Moment hierarchy for a compass–Γ-type model on the body-centred cubic lattice, K = −1, Γ = −0.3

Spins 1/2 with Pauli matrices σ = (X, Y, Z) sit on the infinite body-centred cubic lattice. Its 3D cell has four sites (A1, A2, B1, B2), and B1(−1,−1,0) is B1 shifted by (−1,−1,0) cells. Each cell's 16 bonds are equivalent, with K = −1: x-bonds A1–B1, A1–B1(−1,−1,0), A1–B2(−1,0,0), A1–B2(0,−1,0), A2–B1, A2–B1(−1,−1,0), A2–B2(−1,0,1), A2–B2(0,−1,1); y-bonds A1–B1(−1,0,0), A1–B1(0,−1,0), A1–B2, A1–B2(−1,−1,0), A2–B1(−1,0,0), A2–B1(0,−1,0), A2–B2(0,0,1), A2–B2(−1,−1,1).
H = Σ K σᵞᵢσᵞⱼ + Γ Σ (σᵅᵢσᵝⱼ + σᵝᵢσᵅⱼ) counts each bond once, with Γ = −0.3. Here γ is the bond's own axis, and α and β are the other two. Bound the ground-state energy per site, e.

Bounds and proved ranges are rounded outwards (lower ends down, upper ends up). Gaps and percentages come from the printed numbers.

Let k be the mean of ⟨σᵞσᵞ⟩ over the bonds and g that of ⟨σᵅσᵝ + σᵝσᵅ⟩ over the bonds. Then e = −4k − 1.2 g. A symmetry that permutes the bonds' axes permutes X, Y and Z with them, by a rotation that includes time reversal if the permutation is odd. One bond is diagonal in Bell states, with levels 1, 1, −0.4, −1.6. Term by term, e ≥ −4 × 1.6 = −6.4000.

Any state bounds e from above. These repeat a unit along the given cell vectors, perhaps with commuting or disjoint gates on top, so that interval arithmetic can evaluate them on the infinite lattice.
optimized unit | repeated by | e ≤
four unentangled spins | (1,0,0) (0,1,0) (0,0,1) | −2.3114
four spins with 16 commuting gates exp(−iθSᶻSᶻ), one a bond, in local axes | (1,0,0) (0,1,0) (0,0,1) | −2.4510
one 16-site cluster | (2,2,0) (1,−1,0) (0,1,1) | −2.4247
one 16-site cluster joined by four 4-site gates | (2,0,0) (1,−2,0) (0,0,1) | −2.4847

The matrix ⟨P†Q⟩ over any list of operators is positive semidefinite in every state. A ground state averaged over symmetries keeps its energy, so entries can be equated under translations and 32 point operations, and many vanish or coincide by spin symmetries and time reversal. Optimizing over the remaining entries, or moments, is a semidefinite program, whose dual certificate is verified in interval arithmetic. Lists are centred on A1 and B1, with 1 included, and reach is the sum of an operator's sites' distances from the centre, in bonds. For example, with A1, B1, B2, B2(−1,0,0) as sites 0 to 3, the matrix's real part includes
P \ Q | X₀ | X₁ | X₃ | iZ₀Z₁ | iZ₀Z₃
X₀ | 1 | k | k | ⟨Y₀Z₁⟩ | ⟨Y₀Z₁⟩
X₁ | k | 1 | ⟨X₁X₃⟩ | ⟨Z₀Y₁⟩ | 0
X₃ | k | ⟨X₁X₃⟩ | 1 | 0 | ⟨Z₀Y₁⟩
iZ₀Z₁ | ⟨Y₀Z₁⟩ | ⟨Z₀Y₁⟩ | 0 | 1 | ⟨Z₁Z₃⟩
iZ₀Z₃ | ⟨Y₀Z₁⟩ | 0 | ⟨Z₀Y₁⟩ | ⟨Z₁Z₃⟩ | 1

rung | operators added (how many at each centre) | moments | e ≥ | relative gap to −2.4847 | uncertified k, g | seconds
1 | X, Y, Z to reach 1 (27+27); H's own bond strings to reach 1 (24+24) | 55 | −3.0878 | 24% | 0.54, 0.78 | <0.1
2 | X, Y, Z to reach 2 (105+105) | 220 | −3.0756 | 24% | 0.54, 0.78 | 0.3
3 | other Pauli strings on bonds to reach 1 (48+48) | 220 | −2.7086 | 9.0% | 0.50, 0.59 | 0.4
4 | X, Y, Z to reach 3 (273+273); H's own bond strings to reach 3 (192+192) | 2283 | −2.6426 | 6.4% | 0.48, 0.60 | 14

Starting from rung 3's −2.7086, each group of operators is either dropped or extended by one shell, and the extensions' gains were used to choose rung 4:
operators | e ≥ if dropped | next reach (how many) | moments | e ≥ if extended
X, Y, Z | −2.9747 | 3 (273+273) | 558 | −2.6429
H's own bond strings | −2.7186 | 3 (192+192) | 1945 | −2.7079
other Pauli strings on bonds | −3.0756 | not run | – | –
Dropping other Pauli strings on bonds costs most, 0.367 or 164% of that rung's gap. Of the extensions that were run, that of X, Y, Z gains most, 0.0657 or 29% of that rung's gap.

Rung 4 raises the −6.4000 found by hand to −2.6426, with a separate certificate that isn't printed. So −2.6426 ≤ e ≤ −2.4847, which is 0.1733 to 0.3312 below the unentangled state's −2.3114. Diagonalizing 16 sites with periods (2,0,0) (0,2,0) (0,0,1) gives an uncertified −2.6058. Minimizing and maximizing a mean under rung 3 and e ≤ −2.4847 bounds it too.
symmetry-averaged mean | rung 4, uncertified | best trial state | proved range
k | 0.482 | 0.447 | 0.377 to 0.576
g | 0.596 | 0.581 | 0.150 to 0.814

At other values of Γ, rung 3 and a state with commuting gates, its repeating unit and angles chosen afresh for each row, give these bounds, beside the rung's uncertified means:
Γ | e ≥ | e ≤ | relative gap | k | g
−0.9 | −4.4582 | −4.1117 | 8.4% | 0.41 | 0.79
−0.7 | −3.8362 | −3.5332 | 8.6% | 0.42 | 0.76
−0.5 | −3.2403 | −2.9716 | 9.0% | 0.45 | 0.72
−0.1 | −2.3688 | −2.1486 | 10% | 0.57 | 0.22
0.1 | −2.3688 | −2.1486 | 10% | 0.57 | −0.22
0.5 | −3.2403 | −2.9716 | 9.0% | 0.45 | −0.72